Closed-form bounds for a 16-site piece of the square lattice in the Hubbard model

The sites, with one orbital each, lie on a square grid:

     1   2   3
 4   5       6
 7   8   9  10  11
        12  13  14
        15  16

The 20 nearest-neighbour bonds are 1–2–3, 4–5, 7–8–9–10–11, 12–13–14, 15–16, 1–5, 3–6, 4–7, 5–8, 6–10, 9–12, 10–13, 11–14, 12–15 and 13–16. The Hamiltonian is H = −t Σ hᵢⱼ + U Σ nᵢ↑nᵢ↓, where hᵢⱼ = Σσ (c†ᵢσ cⱼσ + h.c.) hops along a bond. Here t = 1 and U = 6, so energies are in units of t.

We bracket E₀, the lowest energy of this finite lattice model with 16 electrons, from the bond graph and its spectrum. Working figures are rounded, while bounds come from interval arithmetic.

Bounds are rounded outwards (lower ones down, upper ones up), and working figures to the nearest. Gaps and percentages come from the printed bounds, and a percentage after “at least” is rounded down.

The graph is bipartite, with the eight sites 1, 3, 4, 8, 10, 12, 14 and 16 on one sublattice and eight on the other, so by Lieb's theorem the ground state has spin 0. Its adjacency matrix A has two zero eigenvalues, and the others are ±x, where y = x² solves y⁷ − 20y⁶ + 148y⁵ − 517y⁴ + 898y³ − 734y² + 227y − 12 = 0. So x = 2.82383, 2.23970, 1.72422, 1.43649, 1.16673, 0.73909 and 0.25645. Dropping the repulsion gives E₀ ≥ −2Σx ≥ −20.774.

At half filling the repulsion equals 3Σ(nᵢ − 1)². Give each site all of its repulsion and half of each hop. Its d neighbours act as one orbital with hopping √d/2, so that star's lowest energy is 1.5 − √(2.25 + d). With 10 of degree 2, four of degree 3 and two of degree 4, E₀ ≥ −10×0.5616 − 4×0.7913 − 2×1.0000 = −10.7812.

Langer and Mattis's bound splits H − 24 by spin, into two copies of Tσ + 1.5Σsᵢ(nᵢσ − ½), where Tσ is one spin's hopping and sᵢ = 2nᵢ,−σ − 1 = ±1 is conserved. With s the diagonal matrix of those signs, each is at least −½tr√(A² + 2.25 − 1.5(As + sA)). Changing sign on one sublattice reverses only the last term, so by concavity it can be dropped:
E₀ ≥ 24 − tr√(A² + 2.25) ≈ 24 − 2(3.1975 + 2.6956 + 2.2854 + 2.0769 + 1.9003 + 1.6722 + 1.5218) − 2×1.5 = −9.6994, and the certified bound is E₀ ≥ −9.700.

For upper bounds, let the two spins fill the negative levels of −A with opposite staggered potentials ±Δ. At Δ = 2.6, with ω = √(x² + Δ²), each eigenvalue ±x contributes −x²/ω to the hopping energy and Δ/ω to the total staggered moment.

x | eigenvalues | ω | x²/ω | Δ/ω
2.82383 | 2 | 3.83849 | 2.07738 | 0.67735
2.23970 | 2 | 3.43166 | 1.46176 | 0.75765
1.72422 | 2 | 3.11977 | 0.95293 | 0.83339
1.43649 | 2 | 2.97044 | 0.69468 | 0.87529
1.16673 | 2 | 2.84978 | 0.47767 | 0.91235
0.73909 | 2 | 2.70301 | 0.20209 | 0.96189
0.25645 | 2 | 2.61262 | 0.02517 | 0.99517
0.00000 | 2 | 2.60000 | 0.00000 | 1.00000

The hopping energy is −11.78336, and the moment per site is m = 0.876636. Each site's double occupancy is (1 − mᵢ²)/4, and uneven moments only lower the total, so this spin-density wave's repulsion is at most 24(1 − m²) ≈ 5.55622, and E₀ ≤ −6.227. A self-consistent unrestricted determinant reaches −6.244, with |n↑ − n↓| = 0.90 (4, 7, 11, 14, 15, 16), 0.89 (1, 2, 3, 6), 0.86 (12), 0.85 (5, 8, 9) and 0.82 (10, 13) on the sites in brackets.

A product of singlets puts the two-electron ground state on 1–5, 2–3, 4–7, 6–10, 8–9, 11–14, 12–15 and 13–16 (3 − √13 = −0.6056 each). The other 12 bonds average to zero, so E₀ ≤ −4.844.

With the unrestricted determinant, −9.700 ≤ E₀ ≤ −6.244, a gap of 55% of that state's binding energy from separate sites. A matrix-product state of bond dimension 200 reaches −7.601, so at least 39% of that gap is on the upper side. Redoing the closed-form constructions at other U gives:

U | E₀ ≥ | ≤ spin-density wave | ≤ product of singlets | gap to the best of these
0.5 | −19.148 | −18.814 | −14.124 | 1.8%
1 | −17.741 | −16.895 | −12.492 | 5.0%
2 | −15.405 | −13.408 | −9.888 | 15%
4 | −12.009 | −8.700 | −6.627 | 38%
8 | −8.061 | −4.804 | −3.777 | 68%
16 | −4.659 | −2.474 | −1.969 | 88%